Bound states of a network with eight attractive vertices and three leads

The wires are BD of length 1; BC, EF, GH, GI, GJ, HK, IJ of length 2; AB, BE, DG of length 3. Half-infinite leads start at C, D and I. A continuous ψ has the energy ∫ψ′² + Σαψ(vertex)², with α = −2 at A, B, C, E, G, H, I and J; α = 0 at D, F and K. Count the levels λ = −κ² below the continuum, and bound them.

Bounds on λ and κ are rounded outwards (lower ones down, upper ones up), and for the supersolution κ coth κℓ is rounded down and κ/sinh κℓ up. Percentages and factors come from the printed bounds, and are rounded up.

For given vertex values, named after the vertices, the least energy is approached with ψ linear on the wires and nearly constant on the leads:

−5A²/3 + B²/6 − 3C²/2 + 4D²/3 − 7E²/6 + F²/2 − G²/6 − H² − I² − J² + K²/2 − 2AB/3 − BC − 2BD − 2BE/3 − 2DG/3 − EF − GH − GI − GJ − HK − IJ
= −(5/3)(A + B/5)² − (3/2)(C + B/3)² + (1/2)(F − E)² − (5/3)(E + B/5)² + (7/15)(B − 15D/7)² − (17/21)(D + 7G/17)² + (1/2)(K − H)² − (3/2)(H + G/3)² + (7/51)(G − 51I/14 − 51J/14)² − (79/28)(I + 65J/79)² − (72/79)J².

With seven negative squares, there are exactly seven negative levels.

Cutting every wire at its midpoint lowers all levels, and forcing ψ = 0 at a vertex's neighbours raises the lowest. Either way, each attractive vertex is left at the centre of a star, whose κ solves one equation.

vertex | cut star | pinned star
A | κ[tanh(3κ/2)] = 2, κ ≤ 2.01 | κ[coth(3κ)] = 2, κ ≥ 1.99
B | κ[tanh(κ/2) + tanh(κ) + 2 tanh(3κ/2)] = 2, κ ≤ 0.76 | unbound: Σ1/ℓ = 13/6 ≥ 2
C | κ[1 + tanh(κ)] = 2, κ ≤ 1.109 | κ[1 + coth(2κ)] = 2, κ ≥ 0.98
E | κ[tanh(κ) + tanh(3κ/2)] = 2, κ ≤ 1.142 | κ[coth(2κ) + coth(3κ)] = 2, κ ≥ 0.977
G | κ[3 tanh(κ) + tanh(3κ/2)] = 2, κ ≤ 0.742 | κ[3 coth(2κ) + coth(3κ)] = 2, κ ≥ 0.238
H, J | κ[2 tanh(κ)] = 2, κ ≤ 1.2 | κ[2 coth(2κ)] = 2, κ ≥ 0.957
I | κ[1 + 2 tanh(κ)] = 2, κ ≤ 0.843 | κ[1 + 2 coth(2κ)] = 2, κ ≥ 0.583

So −4.05 ≤ λ₁ ≤ −3.96.

For given vertex values, the least energy plus κ²∫ψ² is a quadratic form. Its matrix Q has the diagonal α + κ×(leads) + Σκ coth κℓ and the off-diagonals −κ/sinh κℓ. At κ = 2.01, (κ coth κℓ, κ/sinh κℓ) is (2.083, 0.549) for ℓ = 1; (2.011, 0.073) for ℓ = 2; (2.010, 0.010) for ℓ = 3. Rounded down and applied to (20, 1, 1, 1, 1, 1, 1, 1, 1, 1, 1), Q gives

A: 0.010×20 − 0.010×1 = 0.19
B: 6.114×1 − 0.010×(20 + 1) − 0.073×1 − 0.549×1 = 5.282
C: 2.021×1 − 0.073×1 = 1.948
D: 6.103×1 − 0.549×1 − 0.010×1 = 5.544
E: 2.021×1 − 0.010×1 − 0.073×1 = 1.938
F: 2.011×1 − 0.073×1 = 1.938
G: 6.043×1 − 0.010×1 − 0.073×(1 + 1 + 1) = 5.814
H: 2.022×1 − 0.073×(1 + 1) = 1.876
I: 4.032×1 − 0.073×(1 + 1) = 3.886
J: 2.022×1 − 0.073×(1 + 1) = 1.876
K: 2.011×1 − 0.073×1 = 1.938

Such a positive vector with no negative row (a supersolution) makes Q positive semidefinite, so λ₁ ≥ −4.0401. In general Q has one negative pivot for each level below −κ². Take the pivots from A to K.

At κ = 2 they are 2.5×10⁻⁵, 2.08, 2.00, 5.93, 2.00, 2.00, 6.00, 2.00, 4.00, 2.00, 2.00, and at 1.999 the negative one is A's −0.00098, so −4.0000 ≤ λ₁ ≤ −3.9960.
At κ = 1.038 they are −0.958, 2.50, 0.081, 3.04, 0.108, 0.424, 2.25, 0.111, 1.14, 0.021, 0.029, and at 1.037 the negative ones are A's −0.96 and K's −0.065, so −1.0775 ≤ λ₂ ≤ −1.0753.
At κ = 1.019 they are −0.976, 2.43, 0.043, 2.87, 0.070, 0.015, 2.18, 0.075, 1.08, −0.034, 0.783, and at 1.018 the negative ones are A's −0.98, F's −0.021 and J's −0.037, so −1.0384 ≤ λ₃ ≤ −1.0363.
At κ = 0.999 they are −0.996, 2.37, 0.0032, −0.030, 5.18, 1.02, 2.11, 0.037, 1.00, −0.120, 0.0072, and at 0.998 the negative ones are A's −1.0, D's −5.0, J's −0.13 and K's −0.042, so −0.9981 ≤ λ₄ ≤ −0.9960.
At κ = 0.998 they are −0.997, 2.36, 0.0012, −4.97, 0.115, 0.372, 2.10, 0.035, 0.995, −0.127, −0.042, and at 0.997 the negative ones are A's −1.0, C's −0.00076, F's −0.0094, J's −0.12 and K's −0.093, so −0.9961 ≤ λ₅ ≤ −0.9940.
At κ = 0.481 they are −1.46, 0.837, −1.09, 1.21, −0.912, 0.849, 0.428, −1.14, −0.497, 0.0064, 0.171, and at 0.48 the negative ones are A's −1.5, C's −1.1, E's −0.91, H's −1.1, I's −0.50 and K's −2.0, so −0.23137 ≤ λ₆ ≤ −0.23040.
At κ = 0.248 they are −1.61, 0.404, −1.78, 0.012, −23.2, 0.550, −0.539, −0.492, 0.128, −0.915, 0.074, and at 0.247 the negative ones are A's −1.6, C's −1.8, E's −46, G's −0.56, H's −0.51, J's −1.1 and K's −0.13, so −0.06151 ≤ λ₇ ≤ −0.06100.

Against those upper bounds, κ² of the deepest cut stars overstates the binding energies by at most 1.2%, 34%, 39%, 31%, 24%, a factor of 3.1 and a factor of 9.5, and the supersolution, with κ set just above the numerical ground state's, overstates the first by at most 1.2%.

With R the inverse of the zero-energy form's matrix, changing one α by −1/Rᵥᵥ makes that form singular, and a level passes through zero.

vertex | α | Rᵥᵥ | the count becomes
A | −2 | −27/40 | 6 for α ≥ −14/27 ≈ −0.519
B | −2 | −15/8 | 6 for α ≥ −22/15 ≈ −1.47
C | −2 | −7/8 | 6 for α ≥ −6/7 ≈ −0.857
D | 0 | −7/8 | 6 for α ≥ 8/7 ≈ 1.14
E | −2 | −27/40 | 6 for α ≥ −14/27 ≈ −0.519
F | 0 | 53/40 | 8 for α < −40/53 ≈ −0.755
G | −2 | 17/8 | 8 for α < −42/17 ≈ −2.47
H | −2 | −31/72 | 6 for α ≥ 10/31 ≈ 0.323
I | −2 | −79/72 | 6 for α ≥ −86/79 ≈ −1.09
J | −2 | −79/72 | 6 for α ≥ −86/79 ≈ −1.09
K | 0 | 113/72 | 8 for α < −72/113 ≈ −0.637